Li²⁺ in a spherical cavity with a Neumann wall: Temple and Lehmann bounds

In atomic units, H = −½∇² − 3/r acts in the 3D continuum region r < 1.5, with ∂ψ/∂r = 0 at r = 1.5. Enclose E, the second level with ℓ = 2. Levels are counted within that sector.

Bounds, including intermediate ones, are rounded outwards (lower ones down, upper ones up). Gaps and percentages come from the printed numbers.

If E < ρ ≤ E₃, the third level, then (H − E)(H − ρ) ≥ 0. That gives Temple's E ≥ ⟨H⟩ − variance/(ρ − ⟨H⟩) whenever ⟨H⟩ < ρ. A polynomial with two nodes whose local energy Hψ/ψ is proved to exceed 20.5 shows that E₃ does too. Rounding down, take ρ = 20.

Put r = 1.5x and write the radial function as r² f(x). On 0 < x < 1,
  Hf = [−2x f″ − 12f′ − 18f]/(9x).
The measure is x⁶ dx, and f needs f′(1) = −2f(1). The first three basis functions are
  f₁ = 3 − 2x,  Hf₁ = −(10/3)/x + 4
  f₂ = 4x − 3x²,  Hf₂ = −(16/3)/x + 4/3 + 6x
  f₃ = 5x² − 4x³,  Hf₃ = −140/9 + (34/3)x + 8x²
i, j | ⟨fᵢ, fⱼ⟩ | ⟨fᵢ, Hfⱼ⟩ | ⟨Hfᵢ, Hfⱼ⟩
1, 1 | 29/126 | 0 | 4/63
1, 2 | 19/90 | 1/84 | 31/189
2, 2 | 97/495 | 13/315 | 58/135
1, 3 | 32/165 | 11/540 | 139/567
2, 3 | 2/11 | 31/495 | 1868/2835
3, 3 | 73/429 | 85/891 | 526/495

The 2×2 secular equation 9324ε² − 78100ε − 2475 = 0 has roots −0.031571 and 8.4079 (rounded up), so E ≤ 8.4079. Lehmann's vector, which maximizes the Temple bound, is near
  f = 10f₁ − 11f₂ = 30 − 64x + 33x²,
  Hf = (76/3)/x + 76/3 − 66x,
with ⟨H⟩ = 748/89 ≈ 8.404 and variance 8.1135. Subtracting 8.1135/11.596 ≈ 0.700 gives E ≥ 7.704.
The 3×3 secular equation ε³ − 30.1876ε² + 177.578ε + 5.70329 ≈ 0 has roots −0.031943, 8.0556 and 22.164 (rounded up), so E ≤ 8.0556. Lehmann's vector is near
  f = 21f₁ − 34f₂ + 12f₃ = 63 − 178x + 162x² − 48x³,
  Hf = (334/3)/x − 148 − 68x + 96x²,
with ⟨H⟩ = 65026/8071 ≈ 8.0567 and variance 0.5788. Subtracting 0.5788/11.94 ≈ 0.0485 gives E ≥ 8.0082.

More polynomials close the gap, which is given relative to Δ = E₃ − E ≈ 12.6:
functions | Ritz upper | Temple with Ritz's vector | Lehmann lower | gap/Δ | seconds
2 | 8.41 | 7.70 | 7.70 | 0.056 | 0.002
3 | 8.056 | 8.004 | 8.011 | 0.0036 | 0.002
4 | 8.0389 | 8.0251 | 8.0320 | 5.5e-4 | 0.004
5 | 8.036603 | 8.036486 | 8.036514 | 7.1e-6 | 0.005
7 | 8.036587914 | 8.036587860 | 8.036587868 | 3.7e-9 | 0.007

At ρ = 20, raising the lower bound from 8.011 to 8.036587868 closes 57% of the 3-function gap.

Local-energy bounds on the same level as the outer wall moves:
outer wall's r | lower | upper
1.05 | 18.743 | 18.744
1.35 | 10.396 | 10.397
1.5 | 8.036 | 8.037
1.95 | 4.067 | 4.068